Closed-form bounds for a C₂₀H₁₄ non-Kekulé diradical with four hexagons in the Hubbard model

The molecule is C₂₀H₁₄, with the SMILES [CH2]c1ccc2c(c1)cc([CH2])c1c3ccccc3ccc21. Its 20 carbons, numbered in that order, have one π orbital each, and the 23 bonds are 1–2–…–7, 8–9–10, 11–12–…–20, 2–7, 5–20, 6–8, 9–11, 11–20 and 12–17. The Hamiltonian is H = −t Σ hᵢⱼ + U Σ nᵢ↑nᵢ↓, where hᵢⱼ = Σσ (c†ᵢσ cⱼσ + h.c.) hops along a bond. Here t = 1 and U = 2.4, so energies are in units of t.

We bracket E₀, the lowest energy of this finite lattice model with 20 π electrons, from the bond graph and its spectrum. Working figures are rounded, while bounds come from interval arithmetic.

Bounds are rounded outwards (lower ones down, upper ones up), and working figures to the nearest. Gaps and percentages come from the printed bounds, and a percentage after “at least” is rounded down.

The graph is bipartite, with the 11 atoms 1, 3, 5, 7, 8, 10, 11, 13, 15, 17 and 19 on one sublattice and nine on the other, so by Lieb's theorem the ground state has spin 1. Its adjacency matrix A has two zero eigenvalues, and the others are ±x, where y = x² solves y⁹ − 23y⁸ + 219y⁷ − 1130y⁶ + 3472y⁵ − 6563y⁴ + 7591y³ − 5138y² + 1822y − 251 = 0. So x = 2.5307, 2.1985, 1.8395, 1.6321, 1.3652, 1.2910, 1, 0.9158 and 0.5876. Dropping the repulsion gives E₀ ≥ −2Σx ≥ −26.721.

Langer and Mattis's bound splits H − 12 by spin, into two copies of Tσ + 0.6Σsᵢ(nᵢσ − ½), where Tσ is one spin's hopping and sᵢ = 2nᵢ,−σ − 1 = ±1 is conserved. With s the diagonal matrix of those signs, each is at least −½tr√(A² + 0.36 − 0.6(As + sA)). Changing sign on one sublattice reverses only the last term, so by concavity it can be dropped:
E₀ ≥ 12 − tr√(A² + 0.36) ≈ 12 − 2(2.6009 + 2.2789 + 1.9349 + 1.7389 + 1.4912 + 1.4236 + 1.1662 + 1.0948 + 0.8398) − 2×0.6 = −18.3384, and the certified bound is E₀ ≥ −18.339.

Counting closed walks avoids the eigenvalues. From tr A² = 46, Jensen's inequality gives E₀ ≥ 12 − 20√(23/10 + 0.36) ≥ −20.620. The graph has 23 bonds, 34 two-bond paths, 49 three-bond paths, eight three-armed stars and four 6-cycles, so tr A⁴ = 2×23 + 4×34 = 182 and tr A⁶ = 2×23 + 12×34 + 6×49 + 12×8 + 12×4 = 892. The Gauss rule with these moments of y = x² has nodes at the roots of 127y² − 789y + 659, 0.9944 and 5.2182, with weights 13.8179 and 6.1821. It can only overestimate √(y + 0.36), whose fourth derivative is negative, so E₀ ≥ −18.683, which recovers 85% of the 2.281 that Jensen lost.

For upper bounds, let the two spins fill the negative levels of −A with opposite staggered potentials ±Δ. At Δ = 0.5, with ω = √(x² + Δ²), each eigenvalue ±x contributes −x²/ω to the hopping energy and Δ/ω to the total staggered moment.

x | eigenvalues | ω | x²/ω | Δ/ω
2.5307 | 2 | 2.5796 | 2.4827 | 0.1938
2.1985 | 2 | 2.2546 | 2.1438 | 0.2218
1.8395 | 2 | 1.9062 | 1.7751 | 0.2623
1.6321 | 2 | 1.7070 | 1.5605 | 0.2929
1.3652 | 2 | 1.4539 | 1.2819 | 0.3439
1.2910 | 2 | 1.3844 | 1.2039 | 0.3612
1.0000 | 2 | 1.1180 | 0.8945 | 0.4472
0.9158 | 2 | 1.0434 | 0.8038 | 0.4792
0.5876 | 2 | 0.7715 | 0.4475 | 0.6481
0.0000 | 2 | 0.5000 | 0.0000 | 1.0000

The hopping energy is −25.1874, and the moment per atom is m = 0.42504. Each atom's double occupancy is (1 − mᵢ²)/4, and uneven moments only lower the total, so this spin-density wave's repulsion is at most 12(1 − m²) ≈ 9.8321, and E₀ ≤ −15.355. A self-consistent unrestricted determinant reaches −15.531, with |n↑ − n↓| = 0.77 (1), 0.75 (10), 0.52 (8), 0.51 (7), 0.44 (3), 0.39 (4), 0.37 (18), 0.35 (19), 0.34 (13, 16), 0.33 (5, 9), 0.32 (2, 11), 0.31 (14), 0.30 (15), 0.29 (6), 0.28 (20), 0.24 (12) and 0.23 (17) on the atoms in brackets.

A product of singlets puts the six-electron ground state on the hexagons {2, 3, 4, 5, 6, 7} and {11, 12, 17, 18, 19, 20} (at most −4.9928 each) and the two-electron one on 9–10, 13–14 and 15–16 (1.2 − √5.44 = −1.1324 each), and leaves one electron on each of atoms 1 and 8. The other eight bonds average to zero, so E₀ ≤ −13.382.

With the unrestricted determinant, −18.339 ≤ E₀ ≤ −15.531, a gap of 18% of that state's binding energy from separate atoms. A matrix-product state of bond dimension 200 reaches −17.028, so at least 53% of that gap is on the upper side. The ground state is also a trial state at any other U′, with energy E₀ + (U′ − 2.4)D, where D = Σ⟨nᵢ↑nᵢ↓⟩. Langer and Mattis's bound is −24.585 at U′ = 0.5 and −13.123 at U′ = 5, so (−13.123 + 17.028)/2.6 ≤ D ≤ (−17.028 + 24.585)/1.9. The mean double occupancy D/20 therefore lies between 0.075 and 0.199.